Quantum free energy of scalar vibrations on a three-dimensional net with coordination 3, 5 and 6 at T = 1/4

The infinite net has sites A, B and C in each cell (r₁,r₂,r₃). The bonds are A–B(1,0,0), A–C, A–C(0,0,−1), B–B(0,1,0), B–B(0,0,1), B–C, C–C(0,0,1) and their translates, where a bare letter means cell 0. Each site has one displacement u, with mass 1 on A, B and 4 on C and a pinning energy (1/2)u². Bonds have energy ½κ(u − u′)², with κ = 1 on every bond. With ħ and Boltzmann's constant 1, bound W, the excess of the quantum over the classical free energy per mode.

Bounds are rounded outwards (lower ones down, upper ones up), and the gaps between them come from the printed numbers.

W is the mean of g = T ln(sinh y/y), y = 2√x, over the eigenvalues x = ω² of D, the matrix of force constants with each row divided by the mass of its site. As a sum of T ln(1 + x/ν²) over Matsubara frequencies ν, g(x) has derivatives of alternating sign. The absolute entries of D map the site weights (1, 4, 1) to (10, 46, 7/2), at most 23/2 times as much, so x ≤ 23/2, and pinning gives x ≥ 1/4.

Site A has two springs to mass 4 and one spring to mass 1, so Dᵢᵢ = 4 and (D²)ᵢᵢ = 4² + 2×1/4 + 1 = 35/2.
Site B has one spring to mass 4 and five springs to mass 1, so Dᵢᵢ = 7 and (D²)ᵢᵢ = 7² + 1/4 + 5×1 = 217/4.
Site C has two springs to mass 4 and three springs to mass 1, so Dᵢᵢ = 3/2 and (D²)ᵢᵢ = (3/2)² + 2×1/16 + 3×1/4 = 25/8.

For k = 0, 1, …, the moments mₖ = ⟨xᵏ⟩ begin 1, 25/6, 599/24, 8675/48, 560867/384, 9711835/768, 352099363/3072. The means of (23/2 − x)xᵏ begin 22/3, 551/24, 2551/24, 237233/384, 531351/128, 31548349/1024. Those of (x − 1/4)xᵏ begin 47/12, 287/12, 16751/96, 543517/384, 6287601/512, 14266147/128, and with both factors 169/8, 9653/96, 227029/384, 6138979/1536.

A Gauss, Radau or Lobatto rule replaces the spectrum by a few weighted nodes with the same moments up to order K, fixing none, one or both ends of x's range as nodes. The others are the roots of a polynomial that is orthogonal under the weight which vanishes at those ends. The rule integrates a Hermite interpolant of g, whose remainder has one sign, so rules with a node at 1/4 give lower bounds and the others upper bounds.
K = 1: Lobatto gives (88/135) g(1/4) + (47/135) g(23/2) ≈ 0.026 + 0.363, so W ≥ 0.389.
   Gauss gives g(25/6), so W ≤ 0.496.
K = 2: Radau gives 0.3312 g(1/4) + 0.6688 g(287/47) ≈ 0.013 + 0.443, so W ≥ 0.456.
   Radau gives 0.8762 g(551/176) + (547/4419) g(23/2) ≈ 0.3463 + 0.1292, so W ≤ 0.476.
K = 3: Lobatto gives 0.2355 g(1/4) + 0.69497 g(4.7599) + 0.06955 g(23/2) ≈ 0.00950 + 0.38169 + 0.07259, so W ≥ 0.4637.
   Gauss, from the roots of 4376x² − 44200x + 74949, gives 0.65264 g(2.1558) + 0.34736 g(7.9447) ≈ 0.1898 + 0.2792, so W ≤ 0.4690.
K = 4: Radau, from the roots of 1026760x² − 12630302x + 31382757, gives 0.1549 g(1/4) + 0.62099 g(3.4553) + 0.22409 g(8.8458) ≈ 0.00625 + 0.26560 + 0.19452, so W ≥ 0.4663.
   Radau, from the roots of 2326000x² − 19263392x + 26593767, gives 0.53503 g(1.7506) + 0.42607 g(6.5312) + 0.03890 g(23/2) ≈ 0.13040 + 0.29682 + 0.04060, so W ≤ 0.4679.

Gaps are relative to the last row's midpoint, W ≈ 0.467, and some odd K are skipped.
K | W ≥ | W ≤ | gap/W
5 | 0.46685 | 0.46733 | 0.10%
6 | 0.46707 | 0.46722 | 0.032%
7 | 0.467136 | 0.467184 | 0.010%
8 | 0.467163 | 0.467177 | 0.0030%
10 | 0.4671698 | 0.4671714 | 0.00034%
12 | 0.46717062 | 0.46717080 | 3.9×10⁻⁵%
These rules and 16 exact moments took 0.1 s. The Wigner–Kirkwood series begins 25/36 − 599/1080 + 1735/1701 − 560867/226800 ≈ −1.313, with growing terms from the second on. Over a range of T, K = 8 gives:
T | W ≥ | W ≤
1 | 0.165812 | 0.165813
1/2 | 0.298206 | 0.298207
1/4 | 0.467163 | 0.467177
1/8 | 0.62730 | 0.62754
1/16 | 0.74976 | 0.75040

The derivatives of √x and ln x alternate too, so the K = 12 rules put the zero-point energy per mode at 0.95947 ≤ ⟨ω⟩/2 ≤ 0.95961. Applied to T ln(2 sinh y), which includes the classical T ln(ω/T), they give the whole free energy per mode, 0.95784 ≤ f ≤ 0.95813.